A correlation in the four-state Potts antiferromagnet on the ruby lattice

The infinite ruby lattice has sites A to F in each cell (x,y). The bonds are A–B, A–C, A–D(−1,0), A–E(0,−1), B–C, B–D, B–F(0,−1), C–E, C–F(−1,0), D–E, D–F, E–F and their translates, where a bare letter means cell 0. Each site has one of the colours a, b, c, d, and δᵢⱼ is 1 for equal colours and 0 otherwise. The Boltzmann weight has a factor (1/5)^δᵢⱼ for each bond. Bound ⟨δᵢⱼ⟩ on sites A and D(−1,0), averaged over the lattice's symmetries, in any periodic Gibbs state.

Bounds are rounded outwards (lower ones down, upper ones up), and the gaps between them come from the printed numbers.

Averaging over lattice symmetries and permuting the colours keeps a state Gibbs. In a Gibbs state any finite set of free sites has Boltzmann probabilities given its boundary (the Dobrushin–Lanford–Ruelle equations), but the boundary's distribution is unknown. So any quantity's average lies between its least and greatest conditional mean, and terms that average to zero by symmetry may be added to it first. The tables give these conditional means, with one boundary state for each distinct row of means, and in each ⟨X⟩ is the wanted average.

Let site 0 = A be free, with the boundary 1 = B, 2 = C, 3 = D(−1,0), 4 = E(0,−1). Take X = (δ₀₃ + δ₀₄)/2, Y = (δ₀₁ + δ₀₂)/2 and V = δ₁₂. By symmetry ⟨Y⟩ = ⟨V⟩.
boundary | odds a:b:c:d | X | Y | V | X − (1/202)(Y − V) | X − (1/11)(Y − V)
aaaa | 1:625:625:625 | 1/1876 | 1/1876 | 1 | 0.005 | 0.091
aaab | 1:25:125:125 | 13/276 | 1/276 | 1 | 0.052 | 0.138
aabb | 1:1:25:25 | 1/52 | 1/52 | 1 | 0.024 | 0.108
aabc | 1:5:5:25 | 5/36 | 1/36 | 1 | 0.144 | 5/22
abaa | 1:25:125:125 | 1/276 | 13/276 | 0 | 63/18584 | −0.001
abab | 1:1:25:25 | 1/52 | 1/52 | 0 | 0.019 | 0.017
abac | 1:5:5:25 | 1/12 | 1/12 | 0 | 0.083 | 0.076
abcc | 5:5:1:25 | 1/36 | 5/36 | 0 | 0.027 | 0.015
abcd | 1:1:1:1 | 1/4 | 1/4 | 0 | 0.249 | 5/22
X − (1/202)(Y − V) is least at abaa, so ⟨X⟩ ≥ 63/18584. X − (1/11)(Y − V) is greatest at aabc and abcd, so ⟨X⟩ ≤ 5/22.

Let sites 0 = A and 1 = B be free, with the boundary 2 = C, 3 = D(−1,0), 4 = E(0,−1), 5 = D, 6 = F(0,−1). Take X = (δ₀₃ + δ₁₅)/2, Y = (δ₀₆ + δ₁₄)/2 and V = (δ₂₃ + δ₂₅)/2. By symmetry ⟨Y⟩ = ⟨V⟩.
boundary | X | Y | V | X − (1/115)(Y − V) | X − (5/36)(Y − V)
aaaaa | 0.0036 | 0.0036 | 1 | 0.012 | 0.142
aaaab | 0.014 | 0.221 | 1 | 0.021 | 0.122
aaaba | 0.046 | 0.014 | 1/2 | 0.050 | 0.114
aaabb | 41/3988 | 0.275 | 1/2 | 0.012 | 0.042
aaabc | 0.061 | 0.276 | 1/2 | 0.063 | 0.092
aabab | 69/2644 | 0.123 | 1 | 0.034 | 0.148
aabac | 69/3044 | 0.534 | 1 | 0.027 | 0.087
aabba | 0.0745 | 0.0745 | 1/2 | 0.078 | 0.134
aabbb | 13/532 | 41/532 | 1/2 | 0.028 | 0.083
aabbc | 37/404 | 145/404 | 1/2 | 0.093 | 0.111
aabca | 0.048 | 0.278 | 1/2 | 0.050 | 0.079
aabcb | 27/404 | 55/404 | 1/2 | 0.070 | 0.117
aabcc | 11/628 | 335/628 | 1/2 | 0.017 | 0.013
aabcd | 27/484 | 25/44 | 1/2 | 0.055 | 0.046
ababa | 0.123 | 69/2644 | 0 | 0.123 | 0.119
ababb | 41/532 | 69/532 | 0 | 0.076 | 0.059
ababc | 55/404 | 147/404 | 0 | 0.133 | 0.086
abaca | 0.074 | 69/3044 | 0 | 0.074 | 0.071
abacb | 45/404 | 57/404 | 0 | 0.110 | 0.092
abacc | 27/628 | 207/628 | 0 | 0.040 | −0.003
abacd | 35/484 | 147/484 | 0 | 0.070 | 0.030
abbbb | 69/2644 | 69/2644 | 0 | 0.026 | 0.022
abbbc | 39/404 | 147/404 | 0 | 0.093 | 0.046
abbcb | 27/404 | 39/404 | 0 | 0.066 | 0.053
abbcc | 9/644 | 15/28 | 0 | 3/322 | −0.060
abbcd | 1/20 | 57/100 | 0 | 0.045 | −0.029
abcbc | 9/52 | 9/52 | 0 | 0.172 | 31/208
abcbd | 9/68 | 45/68 | 0 | 0.127 | 0.040
abccd | 7/68 | 27/68 | 0 | 0.099 | 0.048
abcdc | 5/68 | 9/68 | 0 | 0.072 | 0.055
X − (1/115)(Y − V) is least at abbcc, so ⟨X⟩ ≥ 3/322. X − (5/36)(Y − V) is greatest at abcbc, so ⟨X⟩ ≤ 31/208.

Using every such identity gives a linear program for the boundary states' probabilities. Each row below adds one set of free sites, which replaces any that it contains. Gaps are relative to |⟨δᵢⱼ⟩ − 1/4|, the distance from random states, which is 0.187 at the last row's midpoint.
region added | unknowns | ⟨δᵢⱼ⟩ ≥ | ⟨δᵢⱼ⟩ ≤ | gap | time
each single site | 11 | 0.003 | 0.228 | 120% | 0.01 s
A, B | 31 | 0.011 | 0.134 | 66% | 0.02 s
D(−1,0), A | 138 | 0.039 | 0.130 | 49% | 0.07 s
E(0,−1), A, B | 187 | 0.043 | 0.079 | 19% | 0.3 s
A, B, C | 234 | 0.047 | 0.079 | 17% | 0.4 s
E(0,−1), F(0,−1), A, B | 114 | 0.047 | 0.079 | 17% | 0.3 s

In row 4, the range is [0.023, 0.110] from one region and its own symmetries alone, the same with identities between single sites and [0.043, 0.082] with those between pairs. The largest shifts, in total variation, that each neighbour alone can cause in a site's distribution sum to as much as 4×5/9 ≈ 2.22, so Dobrushin's criterion does not apply. With the weight (1/5)^(δᵢⱼ) changed to w^(δᵢⱼ), row 4 gives [0.011, 0.036] at w = 1/15, [0.024, 0.057] at w = 1/8, [0.082, 0.119] at w = 1/3 and [0.131, 0.159] at w = 1/2.